Stacking of close-packed layers, with J₁, J₂, J₃, K and L

An infinite stack of close-packed layers has each layer in position A, B or C, unlike the one below. Let σᵢ = +1 if the step to layer i is A→B, B→C or C→A, and −1 otherwise. The energy is the sum over i of w = −J₁σᵢ₋₁σᵢ − J₂σᵢ₋₂σᵢ − J₃σᵢ₋₃σᵢ − Kσᵢ₋₄σᵢ₋₃σᵢ₋₁σᵢ − Lσᵢ₋₅σᵢ₋₃σᵢ₋₂σᵢ. Bound the least energy per layer, E₀, over all sequences, for (J₁, J₂, J₃, K, L) = (1, 6, 3, −5, −2), (−5, 5, −1, −4, −2) and (3, −1, −1, −2, −1).

Call a layer h if its two neighbours have the same position, and c otherwise. Then σ changes sign exactly at the h layers, so the letters fix every term. A sequence is a walk v → v′ on 16 states, the last four symbols, and w(x) is the cost of appending x. For any function u, u(v′) − u(v) telescopes, so E₀ ≥ min [w + u(v′) − u(v)] over all steps. Any cycle's mean cost is an upper bound, and the best u reaches the minimum mean cycle.

For (1, 6, 3, −5, −2), no step is cheaper than appending c to chcc, so E₀ ≥ −1 − 6 − 3 − 5 − 2 = −17. Let fₖ(v) = min [w + fₖ₋₁(v′)], with f₀ = 0, be the least cost of k steps from v.

v | w(c) | w(h) | f₁ | f₂ | f₃ | f₄ | f₅ | f₆ | f₇
cccc | −3 | 3 | −3 | −8 | −13 | −16 | −27 | −34 | −41
ccch | 11 | −11 | −11 | −16 | −17 | −30 | −37 | −44 | −47
cchc | 3 | −3 | −3 | −14 | −21 | −24 | −29 | −38 | −45
cchh | 5 | −5 | −5 | −6 | −19 | −26 | −33 | −36 | −41
chcc | −17 | 17 | −17 | −24 | −27 | −32 | −37 | −40 | −51
chch | 5 | −5 | −5 | −14 | −15 | −22 | −35 | −42 | −45
chhc | −11 | 11 | −11 | −24 | −31 | −34 | −39 | −44 | −47
chhh | −1 | 1 | −1 | −8 | −21 | −28 | −31 | −36 | −41
hccc | −7 | 7 | −7 | −10 | −15 | −20 | −23 | −34 | −41
hcch | 15 | −15 | −15 | −20 | −21 | −34 | −41 | −48 | −51
hchc | −1 | 1 | −1 | −18 | −25 | −28 | −33 | −38 | −41
hchh | 9 | −9 | −9 | −10 | −17 | −30 | −37 | −40 | −45
hhcc | −13 | 13 | −13 | −20 | −23 | −28 | −33 | −36 | −47
hhch | 1 | −1 | −1 | −10 | −17 | −24 | −31 | −38 | −41
hhhc | −7 | 7 | −7 | −20 | −27 | −30 | −35 | −40 | −43
hhhh | −5 | 5 | −5 | −12 | −25 | −32 | −35 | −40 | −45

Cutting the walk into free pieces of k steps gives E₀ ≥ min fₖ/k = −17, −12, −31/3, −17/2, −41/5, −8, −51/7. Karp's algorithm finds the cycle (cccchhh) = 14H, which gives E₀ ≤ −41/7, leaving gaps of 64%, 35%, 26%, 15%, 13%, 12%, 8.2%. Gaps are relative to the full range of the energy per layer, from the minimum to the maximum mean cycle, 368/21. Take u = min [fₖ + (41/7)k] over k = 0 to 7. Then no excess Δ = w + u(v′) − u(v) + 41/7 is negative:

v | u | Δ(c) | Δ(h)
cccc | 0 | 20/7 | 0
ccch | −62/7 | 152/7 | 0
cchc | −4 | 4/7 | 0
cchh | −26/7 | 8/7 | 0
chcc | −86/7 | 0 | 156/7
chch | −48/7 | 72/7 | 0
chhc | −94/7 | 0 | 192/7
chhh | −32/7 | 0 | 20/7
hccc | −8/7 | 0 | 36/7
hcch | −90/7 | 208/7 | 0
hchc | −52/7 | 0 | 52/7
hchh | −54/7 | 64/7 | 0
hhcc | −58/7 | 0 | 100/7
hhch | −20/7 | 16/7 | 0
hhhc | −66/7 | 0 | 136/7
hhhh | −60/7 | 0 | 76/7

Δ vanishes along chhh → hhhc → hhcc → hccc → cccc → ccch → cchh → chhh, which repeats (cccchhh), the polytype 14H with layers ABCABCBCBACBAB, so E₀ = (5K − J₁ − 3J₂ − J₃ − 3L)/7 = −41/7. No other cycle ties. A cheapest fault, …(cccchhh) cccchhcccchhh (cccchhh)…, pays 8/7 on cchh → chhc. Now vary J₃ alone. As E₀ is concave, certificates at the crossings and limits (not shown) prove the whole table.

a ground state | E₀ | range
(h) = 2H | 2 + J₃ | J₃ ≤ −9
(cchhhh) = 18R | (J₃ − 12)/3 | −9 ≤ J₃ ≤ −6
(ccchhhh) = 7H | (J₃ − 36)/7 | −6 ≤ J₃ ≤ −5/2
(cccchhhh) = 24R | −11/2 | −5/2 ≤ J₃ ≤ 1/2
(cccchhh) = 14H | (−38 − J₃)/7 | 1/2 ≤ J₃ ≤ 4
(cccchh) = 18R | (−14 − J₃)/3 | 4 ≤ J₃ ≤ 7
(c) = 3C | −J₃ | J₃ ≥ 7

For (−5, 5, −1, −4, −2), no step is cheaper than appending h to hchh, so E₀ ≥ −5 − 5 − 1 − 4 − 2 = −17.

v | w(c) | w(h) | f₁ | f₂ | f₃ | f₄ | f₅
cccc | 7 | −7 | −7 | −18 | −31 | −40 | −45
ccch | 11 | −11 | −11 | −24 | −33 | −38 | −43
cchc | 5 | −5 | −5 | −12 | −29 | −38 | −43
cchh | 13 | −13 | −13 | −22 | −27 | −32 | −37
chcc | −5 | 5 | −5 | −10 | −23 | −32 | −41
chch | 7 | −7 | −7 | −24 | −33 | −38 | −43
chhc | −7 | 7 | −7 | −8 | −21 | −34 | −43
chhh | 9 | −9 | −9 | −14 | −19 | −24 | −29
hccc | 3 | −3 | −3 | −14 | −27 | −36 | −41
hcch | 15 | −15 | −15 | −28 | −37 | −42 | −47
hchc | 1 | −1 | −1 | −8 | −25 | −34 | −39
hchh | 17 | −17 | −17 | −26 | −31 | −36 | −41
hhcc | −1 | 1 | −1 | −14 | −27 | −36 | −41
hhch | 3 | −3 | −3 | −20 | −29 | −34 | −39
hhhc | −3 | 3 | −3 | −4 | −17 | −30 | −39
hhhh | 5 | −5 | −5 | −10 | −15 | −20 | −25

So E₀ ≥ min fₖ/k = −17, −14, −37/3, −21/2, −47/5. Karp's algorithm finds the cycle (cchhhh) = 18R, which gives E₀ ≤ −17/3, leaving gaps of 81%, 60%, 48%, 35%, 27%. Gaps are relative to the full range, 14. Take u = min [fₖ + (17/3)k] over k = 0 to 5. Then no excess Δ = w + u(v′) − u(v) + 17/3 is negative:

v | u | Δ(c) | Δ(h)
cccc | −52/3 | 38/3 | 0
ccch | −16 | 52/3 | 0
cchc | −46/3 | 40/3 | 0
cchh | −32/3 | 44/3 | 0
chcc | −38/3 | 0 | 10/3
chch | −16 | 52/3 | 0
chhc | −44/3 | 0 | 46/3
chhh | −10/3 | 22/3 | 0
hccc | −40/3 | 14/3 | 0
hcch | −20 | 76/3 | 0
hchc | −34/3 | 16/3 | 0
hchh | −44/3 | 68/3 | 0
hhcc | −40/3 | 14/3 | 0
hhch | −12 | 28/3 | 0
hhhc | −32/3 | 0 | 22/3
hhhh | 0 | 0 | 2/3

Δ vanishes along hhhh → hhhc → hhcc → hcch → cchh → chhh → hhhh, which repeats (cchhhh), the polytype 18R with layers ABCACACABCBCBCABAB, so E₀ = (J₁ − J₂ + J₃ + K + L)/3 = −17/3. No other cycle ties. A cheapest fault, …(cchhhh) h (cchhhh)…, pays 2/3 on hhhh → hhhh. Now vary J₃ alone.

a ground state | E₀ | range
(h) = 2H | J₃ − 4 | J₃ ≤ −2
(cchhhh) = 18R | (J₃ − 16)/3 | −2 ≤ J₃ ≤ 7/4
(chhhh) = 15R | (−22 − J₃)/5 | 7/4 ≤ J₃ ≤ 19/3
(chhh) = 8H | (−5 − J₃)/2 | 19/3 ≤ J₃ ≤ 17
(c) = 3C | 6 − J₃ | J₃ ≥ 17

For (3, −1, −1, −2, −1), no step is cheaper than appending c to hhch, so E₀ ≥ −3 − 1 − 1 − 2 − 1 = −8.

v | w(c) | w(h) | f₁ | f₂ | f₃ | f₄ | f₅ | f₆
cccc | 2 | −2 | −2 | −6 | −6 | −12 | −14 | −18
ccch | −4 | 4 | −4 | −4 | −10 | −12 | −16 | −16
cchc | 0 | 0 | 0 | −6 | −8 | −12 | −12 | −16
cchh | −2 | 2 | −2 | −8 | −10 | −10 | −14 | −16
chcc | −4 | 4 | −4 | −4 | −8 | −10 | −14 | −16
chch | −6 | 6 | −6 | −8 | −12 | −12 | −16 | −18
chhc | −6 | 6 | −6 | −8 | −8 | −12 | −14 | −18
chhh | −4 | 4 | −4 | −8 | −10 | −10 | −14 | −16
hccc | 0 | 0 | 0 | −4 | −6 | −10 | −12 | −16
hcch | −2 | 2 | −2 | −2 | −8 | −10 | −14 | −14
hchc | −2 | 2 | −2 | −6 | −6 | −10 | −12 | −16
hchh | 0 | 0 | 0 | −6 | −8 | −10 | −12 | −14
hhcc | −2 | 2 | −2 | −2 | −6 | −8 | −12 | −14
hhch | −8 | 8 | −8 | −10 | −14 | −14 | −18 | −20
hhhc | −4 | 4 | −4 | −6 | −6 | −10 | −12 | −16
hhhh | −6 | 6 | −6 | −10 | −12 | −12 | −16 | −18

So E₀ ≥ min fₖ/k = −8, −5, −14/3, −7/2, −18/5, −10/3. Karp's algorithm finds the cycle (ccchch) = 18R, which gives E₀ ≤ −8/3, leaving gaps of 62%, 27%, 23%, 9.6%, 11%, 7.7%. Gaps are relative to the full range, 26/3. Take u = min [fₖ + (8/3)k] over k = 0 to 6. Then no excess Δ = w + u(v′) − u(v) + 8/3 is negative:

v | u | Δ(c) | Δ(h)
cccc | −2 | 14/3 | 0
ccch | −8/3 | 0 | 20/3
cchc | −4/3 | 8/3 | 0
cchh | −8/3 | 0 | 14/3
chcc | −4/3 | 0 | 22/3
chch | −4 | 0 | 12
chhc | −10/3 | 0 | 6
chhh | −8/3 | 0 | 14/3
hccc | 0 | 2/3 | 0
hcch | −2/3 | 0 | 8/3
hchc | −2/3 | 0 | 4/3
hchh | −2/3 | 0 | 2/3
hhcc | 0 | 2/3 | 4
hhch | −6 | 0 | 16
hhhc | −4/3 | 0 | 2
hhhh | −14/3 | 0 | 26/3

Δ vanishes along chch → hchc → chcc → hccc → ccch → cchc → chch, which repeats (ccchch), the polytype 18R with layers ABCABACABCACBCABCB, so E₀ = (J₂ + J₃ + K + L − J₁)/3 = −8/3. No other cycle ties. A cheapest fault, …(ccchch) cccchch (ccchch)…, pays 2/3 on hccc → cccc. Now vary J₂ alone.

a ground state | E₀ | range
(ch) = 4H | J₂ − 1 | J₂ ≤ −2
(ccchch) = 18R | (J₂ − 7)/3 | −2 ≤ J₂ ≤ −1/2
(cccchch) = 7H | (J₂ − 17)/7 | −1/2 ≤ J₂ ≤ 2/3
(cccch) = 10H | (−11 − J₂)/5 | 2/3 ≤ J₂ ≤ 4
(c) = 3C | 1 − J₂ | J₂ ≥ 4